Both sides of a second-order energy for a sech-type well on the line

(a) A particle on the line has H = −d²/dx² + V with V = −6 sech²x (ħ²/2m = 1). E₀ is its lowest energy. The ground state has no node, so work among even states. Put y = sech²x ∈ (0, 1], so that y′ = −2y tanh x, tanh²x = 1 − y and V = −6y. Adding εO to V, with O = y and small ε > 0, changes E₀ by ε⟨O⟩ − ε²χ to second order. Enclose χ.
(b) As in (a), with V = −12 sech²x (which becomes −12y).
(c) As in (a), with V = −20 sech²x (which becomes −20y).

Bounds are rounded outwards (lower ones down, upper ones up). Percentages come from the rounded numbers as printed.

(a) This is the Pöschl–Teller problem, with the state φ = sech²x and a gap Δ = 4 above it in its sector. Averaging over the normalized φ², ⟨yⁿ⁺¹⟩/⟨yⁿ⟩ = 2(n + 2)/(2n + 5), so ⟨y⟩ = 4/5 and ⟨y²⟩ = 24/35. Then Q = O − ⟨O⟩ = y − 4/5 has the variance ⟨16/25 − 8y/5 + y²⟩ = 16/25 − 32/25 + 24/35 = 8/175, and χ = (Qφ, (H − E₀)⁻¹Qφ) ≤ ⟨Q²⟩/Δ = 2/175 < 0.01143.

For any g let J = 2⟨gQ⟩ − ⟨g′²⟩, with g′ = dg/dx, and Rφ = Qφ − (H − E₀)gφ. Then ⟨R⟩ = 0 and χ − J = (Rφ, (H − E₀)⁻¹Rφ), so J ≤ χ ≤ J + ⟨R²⟩/Δ.

Take g = y/8, so that R = −4/5 + 5y/2 − 7y²/4. With ⟨y³⟩ = 64/105 and ⟨y⁴⟩ = 128/231 as well,
  ⟨gQ⟩ = ⟨−y/10 + y²/8⟩ = −2/25 + 3/35 = 1/175
  ⟨g′²⟩ = ⟨y²/16 − y³/16⟩ = 3/70 − 4/105 = 1/210
  ⟨R²⟩ = ⟨16/25 − 4y + 181y²/20 − 35y³/4 + 49y⁴/16⟩ = 16/25 − 16/5 + 1086/175 − 16/3 + 56/33 = 18/1925
so χ ≥ 2/175 − 1/210 = 1/150 > 0.00666 and χ ≤ 1/150 + 9/3850 = 52/5775 < 0.00901.

Take g = 3y/8 − 9y²/64, so that R = −4/5 + 11y/2 − 39y²/4 + 81y³/16. With ⟨y⁵⟩ = 512/1001 and ⟨y⁶⟩ = 1024/2145 as well,
  ⟨gQ⟩ = ⟨−3y/10 + 39y²/80 − 9y³/64⟩ = −6/25 + 117/350 − 3/35 = 3/350
  ⟨g′²⟩ = ⟨9y²/16 − 45y³/32 + 297y⁴/256 − 81y⁵/256⟩ = 27/70 − 6/7 + 9/14 − 162/1001 = 48/5005
  ⟨R²⟩ = ⟨16/25 − 44y/5 + 917y²/20 − 2307y³/20 + 603y⁴/4 − 3159y⁵/32 + 6561y⁶/256⟩ = 16/25 − 176/25 + 786/25 − 12304/175 + 6432/77 − 3888/77 + 8748/715 = 134/25025
so χ ≥ 3/175 − 48/5005 = 27/3575 > 0.00755 and χ ≤ 27/3575 + 67/50050 = 89/10010 < 0.00890.

So 0.00755 ≤ χ ≤ 0.00890, a gap of 17% of χ itself. Numerically (uncertified) χ ≈ 0.008000. On the same scale the lower bounds 0.00666 and 0.00755 miss it by 17% and 5.6%, and the upper bounds 0.01143, 0.00901 and 0.00890 by 43%, 13% and 11%.

(b) This is the Pöschl–Teller problem, with the state φ = sech³x and a gap Δ = 8 above it in its sector. Averaging over the normalized φ², ⟨yⁿ⁺¹⟩/⟨yⁿ⟩ = 2(n + 3)/(2n + 7), so ⟨y⟩ = 6/7 and ⟨y²⟩ = 16/21. Then Q = O − ⟨O⟩ = y − 6/7 has the variance ⟨36/49 − 12y/7 + y²⟩ = 36/49 − 72/49 + 16/21 = 4/147, and χ = (Qφ, (H − E₀)⁻¹Qφ) ≤ ⟨Q²⟩/Δ = 1/294 < 0.003402.

Take g = 3y/32, so that R = −6/7 + 5y/2 − 27y²/16. With ⟨y³⟩ = 160/231 and ⟨y⁴⟩ = 640/1001 as well,
  ⟨gQ⟩ = ⟨−9y/112 + 3y²/32⟩ = −27/392 + 1/14 = 1/392
  ⟨g′²⟩ = ⟨9y²/256 − 9y³/256⟩ = 3/112 − 15/616 = 3/1232
  ⟨R²⟩ = ⟨36/49 − 30y/7 + 64y²/7 − 135y³/16 + 729y⁴/256⟩ = 36/49 − 180/49 + 1024/147 − 450/77 + 3645/2002 = 157/42042
so χ ≥ 1/196 − 3/1232 = 23/8624 > 0.002666 and χ ≤ 23/8624 + 157/336336 = 527/168168 < 0.003134.

Take g = y/4 − 3y²/32, so that R = −6/7 + 5y − 33y²/4 + 33y³/8. With ⟨y⁵⟩ = 256/429 and ⟨y⁶⟩ = 4096/7293 as well,
  ⟨gQ⟩ = ⟨−3y/14 + 37y²/112 − 3y³/32⟩ = −9/49 + 37/147 − 5/77 = 5/1617
  ⟨g′²⟩ = ⟨y²/4 − 5y³/8 + 33y⁴/64 − 9y⁵/64⟩ = 4/21 − 100/231 + 30/91 − 12/143 = 10/3003
  ⟨R²⟩ = ⟨36/49 − 60y/7 + 274y²/7 − 627y³/7 + 1749y⁴/16 − 1089y⁵/16 + 1089y⁶/64⟩ = 36/49 − 360/49 + 4384/147 − 3040/49 + 6360/91 − 528/13 + 2112/221 = 44/32487
so χ ≥ 10/1617 − 10/3003 = 20/7007 > 0.002854 and χ ≤ 20/7007 + 11/64974 = 2161/714714 < 0.003024.

So 0.002854 ≤ χ ≤ 0.003024, a gap of 5.8% of χ itself. Numerically (uncertified) χ ≈ 0.0029155. On the same scale the lower bounds 0.002666 and 0.002854 miss it by 8.6% and 2.1%, and the upper bounds 0.003402, 0.003134 and 0.003024 by 17%, 7.5% and 3.7%.

(c) This is the Pöschl–Teller problem, with the state φ = sech⁴x and a gap Δ = 12 above it in its sector. Averaging over the normalized φ², ⟨yⁿ⁺¹⟩/⟨yⁿ⟩ = 2(n + 4)/(2n + 9), so ⟨y⟩ = 8/9 and ⟨y²⟩ = 80/99. Then Q = O − ⟨O⟩ = y − 8/9 has the variance ⟨64/81 − 16y/9 + y²⟩ = 64/81 − 128/81 + 80/99 = 16/891, and χ = (Qφ, (H − E₀)⁻¹Qφ) ≤ ⟨Q²⟩/Δ = 4/2673 < 0.001497.

Take g = 3y/40, so that R = −8/9 + 5y/2 − 33y²/20. With ⟨y³⟩ = 320/429 and ⟨y⁴⟩ = 896/1287 as well,
  ⟨gQ⟩ = ⟨−y/15 + 3y²/40⟩ = −8/135 + 2/33 = 2/1485
  ⟨g′²⟩ = ⟨9y²/400 − 9y³/400⟩ = 1/55 − 12/715 = 1/715
  ⟨R²⟩ = ⟨64/81 − 40y/9 + 551y²/60 − 33y³/4 + 1089y⁴/400⟩ = 64/81 − 320/81 + 2204/297 − 80/13 + 616/325 = 556/289575
so χ ≥ 4/1485 − 1/715 = 5/3861 > 0.001295 and χ ≤ 5/3861 + 139/868725 = 1264/868725 < 0.001456.

So 0.001295 ≤ χ ≤ 0.001456, a gap of 12% of χ itself. Numerically (uncertified) χ ≈ 0.0013717. On the same scale the lower bound misses it by 5.6%, and the upper bounds 0.001497 and 0.001456 by 9.1% and 6.1%.